Weighted cluster bounds for the infinite-U Hubbard model on the square lattice of columnar dimers at n = 3/4

Spin-½ electrons move on an infinite two-dimensional lattice with sites A and B in each cell, and the operators c are projected so that no site is doubly occupied. Each cell's bonds, with the far end's cell offset in brackets, are of three types:
  α (dimers): A–B, with t = 1
  β (between dimers): B–A(1,0), with t = 0.5
  γ (between dimers): A–A(0,1), B–B(0,1), with t = 0.5
Each site has four bonds.

  H = −Σ_bonds t T_ij,

with T_ij = Σ_σ (c†_iσ c_jσ + h.c.) and n_i = n_i↑ + n_i↓. There are n = 3/4 electrons per site, or 3/2 per cell, and e is the ground-state energy per site. How well do clusters of 2 to 10 sites bound e from below?

Bounds are rounded outwards (lower ones down, upper ones up), and a tiny safety margin can shift even round values. Unless stated otherwise, gaps and percentages come from the printed numbers.

Single bonds. Sharing each site's terms equally among its bonds writes H − μ Σ n_i, with μ = 2, as a sum of two-site operators h.
  α, 1 per cell: h = −T_12 − 0.5(n_1 + n_2). With N = 0 to 2 electrons the lowest levels are 0, −1.5 and −1.
  β, 1 per cell: h = −0.5 T_12 − 0.5(n_1 + n_2). The levels are 0, −1 and −1.
  γ, 2 per cell: the same h as β.
A cell has ⟨Σ n_i⟩ = 1.5, so e ≥ [−1.5 − 1 + 2 × (−1) + 2 × 1.5]/2 = −0.7500.

Upper bounds come from trial states. Uncorrelated sites, filled at random, have energy 0. A Fermi sea with one fixed spin direction on each site (a net spin of 0.38 per site) gives e ≤ −0.4346. Separate strips holding 7/8 of the bonds, in matrix-product states of bond dimension 50, give e ≤ −0.4106. A gap is the distance from a lower bound to −0.4346, relative to the energy 0.4346 gained over the uncorrelated sites.

Anderson's clusters. Averaging a ground state over the lattice's symmetries keeps its energy and gives equivalent terms equal means. All sites are equivalent. So if a cluster operator h has the same total coefficient, for each type of term, as one cell of H − μ Σ n_i, then 2e − 1.5μ = ⟨h⟩, which is at least the lowest level λ of h over all sectors of particle number and Sᶻ. Each bound has its own best μ, and a cluster's means refer to a mixture of the lowest states of h with the right density. Several clusters (I, II, …) may share h, and then their λ add. In equal sharing, each of them counts once for every symmetric copy that it has per cell. The table gives the lower bound on e when each total is shared equally, and when the shares are optimized. Sites are named by position, so B10 is site B of cell (1,0).
row | sites | shape | bonds | largest sector | equal weights | optimized | gap | seconds
(a) | A00 B00 A01; A00 B00 A10 | path; path | 1α 1γ; 1α 1β | 6 | −0.6761 | −0.6251 | 44% | <0.1
(b) | A00 B00 B01 A10 | star | 1α 1β 1γ | 12 | −0.7501 | −0.6251 | 44% | <0.1
(c) | A00 B00 A01 B01 A10 | 4-ring, one dangling site | 2α 1β 2γ | 30 | −0.5982 | −0.5675 | 31% | 0.1
(d) | B00 A01 B01 B02 A11 | star | 1α 1β 2γ | 30 | −0.6789 | −0.5683 | 31% | 0.1
(e) | A00 B00 A01 B01 A10 A11 | two 4-rings | 2α 2β 3γ | 90 | −0.5589 | −0.5418 | 25% | 0.2
(f) | A00 B00 A01 B01 B02 A11 | 4-ring, two dangling sites | 2α 1β 3γ | 90 | −0.6051 | −0.5393 | 24% | 0.3
(g) | A00 B00 A01 B01 A02 B02 A11 | two 4-rings, one dangling site | 3α 1β 4γ | 210 | −0.5543 | −0.5206 | 20% | 0.4
(h) | A00 B00 A01 B01 A10 B10 A11 B11 | three 4-rings | 4α 2β 4γ | 560 | −0.5434 | −0.5320 | 22% | 0.4
(i) | B01 A10 B10 A11 B11 A12 B12 A21 | two 4-rings, two dangling sites | 3α 2β 4γ | 560 | −0.5634 | −0.5055 | 16% | 0.5
(j) | A00 B00 A01 B01 A02 B02 A10 A11 A12 | four 4-rings | 3α 3β 6γ | 1680 | −0.5323 | −0.5006 | 15% | 2
(k) | A00 B00 A01 B01 A02 B02 B03 A11 A12 | three 4-rings, one dangling site | 3α 2β 6γ | 1680 | −0.5605 | −0.5043 | 16% | 4
(l) | A00 B00 A01 B01 A02 B02 A10 B10 A11 B11 | four 4-rings | 5α 2β 6γ | 4200 | −0.5199 | −0.4951 | 14% | 27
(m) | B00 A01 B01 A02 B02 B03 A10 A11 B11 A12 | three 4-rings, two dangling sites | 3α 3β 6γ | 4200 | −0.5746 | −0.5023 | 16% | 34
With equal weights (b), (d), (f), (i), (k) and (m) each lose to some smaller cluster. Optimized, (i) with 8 sites beats every equal-weight row. At equal size, optimized (f) beats (e) and (i) beats (h) despite having fewer bonds.

Number the sites as listed, from 1. Row (a) has bonds α 12, γ 13 in I and α 12, β 23 in II. Its optimized weights, at μ = 2.5, round to
  h on I = −0.79 T_12 − T_13 − 1.79 n_1 − 0.79 n_2 − n_3.
  h on II = −0.21 T_12 − 0.5 T_23 − 0.21 n_1 − 0.71 n_2 − 0.5 n_3.
With 0, 1, 2, … electrons the lowest levels are about 0.00, −2.70, −3.580, −3.580 on I; 0.00, −1.14, −1.420, −1.420 on II. The proved minima give e ≥ [−3.5801 − 1.4201 + 2.5 × 1.5]/2 = −0.6251.

Row (e) has bonds α 12 34, β 25 46, γ 13 24 56. Its optimized weights, at μ = 1.28, round to
  h = −(T_12 + T_34)/2 − 0.5(T_25 + T_46)/2 − 0.27 T_13 − 0.6 T_24 − 0.13 T_56 − 0.7(n_1 + n_3)/2 − 1.54(n_2 + n_4)/2 − 0.32(n_5 + n_6)/2.
The levels are about 0.00, −1.66, −2.57, −2.86, −3.005, −3.002, −2.56. The proved minimum gives e ≥ [−3.0054 + 1.28 × 1.5]/2 = −0.5427. A separate certificate, not shown, has less rounded coefficients, and its own minimum over all particle numbers gives −0.5418.

Row (f) has bonds α 12 34, β 46, γ 13 24 45. Its optimized weights, at μ = 1.35, round to
  h = −0.33 T_12 − 0.67 T_34 − 0.5 T_46 − 0.23 T_13 − 0.46 T_24 − 0.31 T_45 − 0.32 n_1 − 0.4 n_2 − 0.46 n_3 − 1.27 n_4 − 0.06 n_5 − 0.19 n_6.
The levels are about 0.00, −1.93, −2.72, −3.01, −3.105, −3.102, −2.70. The proved minimum gives e ≥ [−3.1052 + 1.35 × 1.5]/2 = −0.5401. A separate certificate with less rounded coefficients gives −0.5393.

Row (j) has bonds α 12 34 56, β 27 48 69, γ 13 24 35 46 78 89. In its certificate, at μ = 1.29, h is the sum over rows of the coefficient times the average of the operators.
operators | equal share | mean at equal shares (uncertified) | optimized coefficient, rounded
T_ij on α bonds, total −1:
  T_12, T_56 | 2/3 | 0.63 | −0.44
  T_34 | 1/3 | 0.51 | −0.56
T_ij on β bonds, total −0.5:
  T_27, T_69 | 2/3 | 0.37 | −0.19
  T_48 | 1/3 | 0.27 | −0.31
T_ij on γ bonds, total −1:
  T_13, T_35 | 1/3 | 0.33 | −0.35
  T_24, T_46 | 1/3 | 0.35 | −0.53
  T_78, T_89 | 1/3 | 0.22 | −0.12
n_i, total −2.58:
  n_1, n_5 | 2/9 | 0.71 | −0.38
  n_2, n_6 | 2/9 | 0.64 | −0.61
  n_3 | 1/9 | 0.74 | −0.48
  n_4 | 1/9 | 0.70 | −0.82
  n_7, n_9 | 2/9 | 0.88 | −0.12
  n_8 | 1/9 | 0.86 | −0.17
The levels are about 0.00, −1.41, −2.07, −2.48, −2.74, −2.86, −2.936, −2.936, −2.898, −2.58. The proved minimum gives e ≥ [−2.9363 + 1.29 × 1.5]/2 ≥ −0.5007. A separate certificate with less rounded coefficients gives −0.5006. Equal weights let ⟨n_7⟩ exceed ⟨n_2⟩ by 0.24, and the optimum brings both to about 0.75.

Reweighting (j) gains 0.0317, or 32% of its gap at equal weights. By the unrounded bounds of separate runs, reweighting only n_i gives 55% of that gain and only T_ij gives 15%.

The gap 0.0660 of (j) splits among the terms of H by the difference of their uncertified means:
term | coefficient per site | mean in the bound | in the best trial state | part of the gap
T_ij on α bonds | −0.5 | 0.4674 | 0.4692 | −0.0009
T_ij on β bonds | −0.25 | 0.3977 | 0.2039 | 0.0485
T_ij on γ bonds | −0.5 | 0.3350 | 0.2982 | 0.0184

Result: −0.4951 ≤ e ≤ −0.4346, a gap of 14%. The lower bound comes from row (l), by a separate certificate that is not shown.